Local energies of the XZ chain with second-neighbour bonds

Each site n ∈ ℤ has a spin ½, with Pauli matrices Xₙ, Yₙ, Zₙ, and

H = Σₙ [−ZₙZₙ₊₁ − 0.5 XₙXₙ₊₁ + 0.75 (ZₙZₙ₊₂ + XₙXₙ₊₂)].

Bound the ground-state energy per site, e, by Barta's inequality with Jastrow functions.

Bounds are rounded outwards (lower ones down, upper ones up). Gaps come from the printed bounds.

No pattern of turns by π about z, repeating every one or two sites, makes all off-diagonal elements negative. So replace each by minus its size, which gives an energy e′ ≤ e. The gaps below include e − e′. The ground state is then nonnegative, so for any ψ > 0, e′ is an average of the local energy Hψ/ψ per site over configurations, and at least its minimum.

For ψ = 1 the local energy is −1.5 on the repeated pattern ↑, 0.5 on ↑↓, −7/6 on ↑↑↓, −1.25 on ↑↑↑↓ and −2 on ↑↑↓↓, and a search of all patterns finds nothing lower than −2.

For ψ = Πₙ u^((1/2) ZₙZₙ₊₁) v^((1/2) ZₙZₙ₊₂), lowering Zₙ and lowering Zₙ₊₁ multiplies ψ by u^(−Zₙ₋₁ − Zₙ₊₂) v^(−Zₙ₋₂ − Zₙ₋₁ − Zₙ₊₂ − Zₙ₊₃); lowering Zₙ and raising Zₙ₊₁, by u^(−Zₙ₋₁ + Zₙ₊₂) v^(−Zₙ₋₂ + Zₙ₋₁ − Zₙ₊₂ + Zₙ₊₃); lowering Zₙ and lowering Zₙ₊₂, by u^(−Zₙ₋₁ − 2Zₙ₊₁ − Zₙ₊₃) v^(−Zₙ₋₂ − Zₙ₊₄); lowering Zₙ and raising Zₙ₊₂, by u^(−Zₙ₋₁ + Zₙ₊₃) v^(−Zₙ₋₂ + Zₙ₊₄) (with the values before the move).

pattern | local energy | at u = 7/6, v = 11/13
↑ | −0.25 − 0.75u⁻⁴v⁻² − 0.5u⁻²v⁻⁴ | −1.5320
↑↓ | 1.75 − 0.5u²v⁻⁴ − 0.75u⁴v⁻² | −1.5183
↑↑↓ | 1/12 − (7/12)v² − (2/3)u² | −1.2417
↑↑↑↓ | −0.5 − 0.375(v⁻² + v²) | −1.2923
↑↑↓↓ | −0.75 − 0.25(u⁻²v⁴ + u²v⁴) − 0.75v² | −1.5556

Each piece of the local energy depends on at most seven consecutive spins, so a configuration is a path through overlapping words, and the lowest is a cycle. The table shows a few, including the lowest from a search of them all, the pattern ↑↑↓↓, so e ≥ −1.5556.

A matrix-product state of bond dimension 32 gives e ≤ −1.026. Each row below optimizes one factor for every product of z components of its type and of even degree. The factors printed above were simplified, so a row of the same type can do better. A gap is the distance to −1.026 as a fraction of |e| ≈ 1.026.

products | factors | e ≥ | gap | some lowest patterns | time
pairs, distance ≤ 1 | 1 | −2 | 95% | ↑↑↓↓ | 0.01 s
pairs, distance ≤ 2 | 2 | −1.548 | 51% | ↑, ↑↓, ↑↑↓↓ | 0.01 s
pairs, distance ≤ 3 | 3 | −1.547 | 51% | ↑, ↑↓, ↑↑↓↓ | 0.01 s
pairs, distance ≤ 4 | 4 | −1.488 | 45% | ↑, ↑↓, ↑↑↓↓ | 0.02 s
pairs, distance ≤ 5 | 5 | −1.488 | 45% | ↑, ↑↓, ↑↑↓↓ | 0.07 s
pairs, distance ≤ 6 | 6 | −1.487 | 45% | ↑, ↑↓, ↑↑↓↓ | 0.4 s
degree ≤ 4, distance ≤ 5 | 15 | −1.435 | 40% | ↑, ↑↑↑↓, ↑↑↓↓ | 0.3 s
degree ≤ 4, distance ≤ 6 | 26 | −1.424 | 39% | ↑↑↓↓, ↑↑↑↓↓, ↑↑↑↑↓↓ | 2 s

So local energies and that state give −1.424 ≤ e ≤ −1.026. The lower bound comes from the optimized factors of the row “degree ≤ 4, distance ≤ 6”, by a separate certificate that is not printed. For comparison, locally translation-invariant density matrices on seven spins give e ≥ −1.088 (0.3 s), a gap of 0.062, which is 6.4 times narrower than the 0.398 of local energies. Altogether, with those density matrices, −1.088 ≤ e ≤ −1.026.